Freezing one spin at a time: a lower bound for a C₉H₉ cation with one square in the Hubbard model

The neutral parent is C₉H₉, with the SMILES [CH2]C(=C)C=CC1=CC=C1. Its nine carbons, numbered in that order, have one π orbital each, and the nine bonds are 1–2–3, 4–5–6–7–8–9, 2–4 and 6–9. The Hamiltonian is H = −t Σ hᵢⱼ + U Σ nᵢ↑nᵢ↓, where hᵢⱼ = Σσ (c†ᵢσ cⱼσ + h.c.) hops along a bond. Here t = 1 and U = 3, so energies are in units of t.

We bound E₀, the lowest energy of this finite lattice model with eight π electrons, from below using only 9×9 matrices.

Bounds are rounded outwards (lower ones down, upper ones up), unless marked “about”. Gaps and percentages come from the printed numbers.

The Hückel levels are ±2.205, ±1.804, ±0.941 and 0 (three times), so eight free electrons leave an open shell, with two in the three orbitals at 0. Minimizing the one-body part and the interaction separately gives about −9.90. From above, the best determinant found, with Sᶻ = 1, gives −5.788 and a Lanczos vector of spin 1 over 15,876 determinants gives E₀ ≤ −6.486, a correlation energy of 0.698.

Every multiplet has a state with four electrons of each spin. Write H = H↑ + H↓, where H↑ has the up spins' one-body terms and half of the interaction. The down electrons don't move in H↑ (a Falicov–Kimball model), so its minimum is found by freezing them on four atoms, raising those by 1.5, and filling the lowest four levels. H↓ has the same minimum. There are 126 patterns, in 66 symmetry classes, and all were bounded in interval arithmetic in <0.01 s. These are the lowest eight and the highest two. A bond is cut if just one of its ends holds a frozen electron.

frozen on | equivalent patterns | bonds cut | moving electrons there | energy ≥
{1, 3, 7, 9} | 1 | 6 | 0.59 | −3.7209
{1, 3, 4, 8} | 1 | 6 | 0.57 | −3.7077
{1, 3, 6, 8} | 1 | 7 | 0.60 | −3.6844
{1, 3, 4, 6} | 1 | 7 | 0.62 | −3.6741
{1, 5, 7, 9} | 2 | 7 | 0.60 | −3.6419
{1, 3, 4, 5} | 1 | 4 | 0.55 | −3.5923
{1, 2, 7, 9} | 2 | 6 | 0.66 | −3.5571
{1, 4, 6, 8} | 2 | 8 | 0.67 | −3.5409
{2, 4, 5, 8} | 1 | 5 | 0.51 | −2.8722
{2, 4, 5, 6} | 1 | 4 | 0.53 | −2.7884

With {1, 3, 7, 9} frozen, the filled levels are −1.882, −1.395, −0.635 and 0.192, and the next is 1.272. Before rounding, the filled levels add up to the table's first energy, so E₀ ≥ 2×(−3.7209) = −7.4418. That closes 72% of the distance from −9.90 to the upper bound and leaves 137% of the correlation energy.

Nothing yet makes the frozen and the moving electrons share one density, as the two spins do at Sᶻ = 0 in any multiplet. Adding Σ wᵢ(nᵢ↑ − nᵢ↓) to H↑ and subtracting it from H↓ leaves H unchanged, and keeps the halves mirror images. A moving electron now pays wᵢ and a frozen one −wᵢ. The table gives mean densities per spin and atom for the pattern above, each rounded on its own, and tuned values of w, with w₁ = 0.

equivalent atoms | frozen | moving | trial state | w
1, 3 | 1 | 0.14 | 0.47 | 0
2 | 0 | 0.69 | 0.46 | 0.21
4 | 0 | 0.63 | 0.39 | 0.1
5 | 0 | 0.55 | 0.44 | 0.16
6 | 0 | 0.74 | 0.39 | 0.11
7, 9 | 1 | 0.16 | 0.48 | 0.03
8 | 0 | 0.80 | 0.42 | 0.07

lowest patterns now | bonds cut | filled levels' sum ≥ | Σw over the pattern | energy ≥
{1, 3, 4, 6} | 7 | −3.2956 | 0.21 | −3.5056
{1, 3, 4, 5} | 4 | −3.2433 | 0.26 | −3.5033
{2, 4, 6, 7} | 6 | −3.0509 | 0.45 | −3.5009
{1, 5, 7, 9} | 7 | −3.2808 | 0.22 | −3.5008
{1, 3, 4, 8} | 6 | −3.3289 | 0.17 | −3.4989
{1, 3, 6, 8} | 7 | −3.3183 | 0.18 | −3.4983

So E₀ ≥ 2×(−3.5056) = −7.0112, and the gap shrinks by 45%, to 75% of the correlation energy. For other U and electron numbers N the same steps give:

U | N | a lowest pattern at w = 0 | bonds cut | E₀ ≥ | with tuned w | E₀ ≤ (determinant)
−4 | 8 | {2, 5, 7, 9} | 9 | −21.713 | −21.504 | −20.059
0.5 | 8 | {1, 3, 7, 9} | 6 | −9.386 | −9.278 | −9.125
2 | 8 | {1, 3, 7, 9} | 6 | −8.103 | −7.754 | −6.960
4 | 8 | {1, 3, 7, 9} | 6 | −6.907 | −6.445 | −4.891
8 | 8 | {1, 3, 4, 5} | 4 | −5.654 | −5.155 | −3.246
16 | 8 | {1, 3, 4, 5} | 4 | −4.899 | −4.372 | −2.627
3 | 6 | {1, 3, 7} | 4 | −8.566 | −7.744 | −6.805
3 | 10 | {2, 4, 5, 6, 8} | 6 | −4.442 | −4.012 | −2.788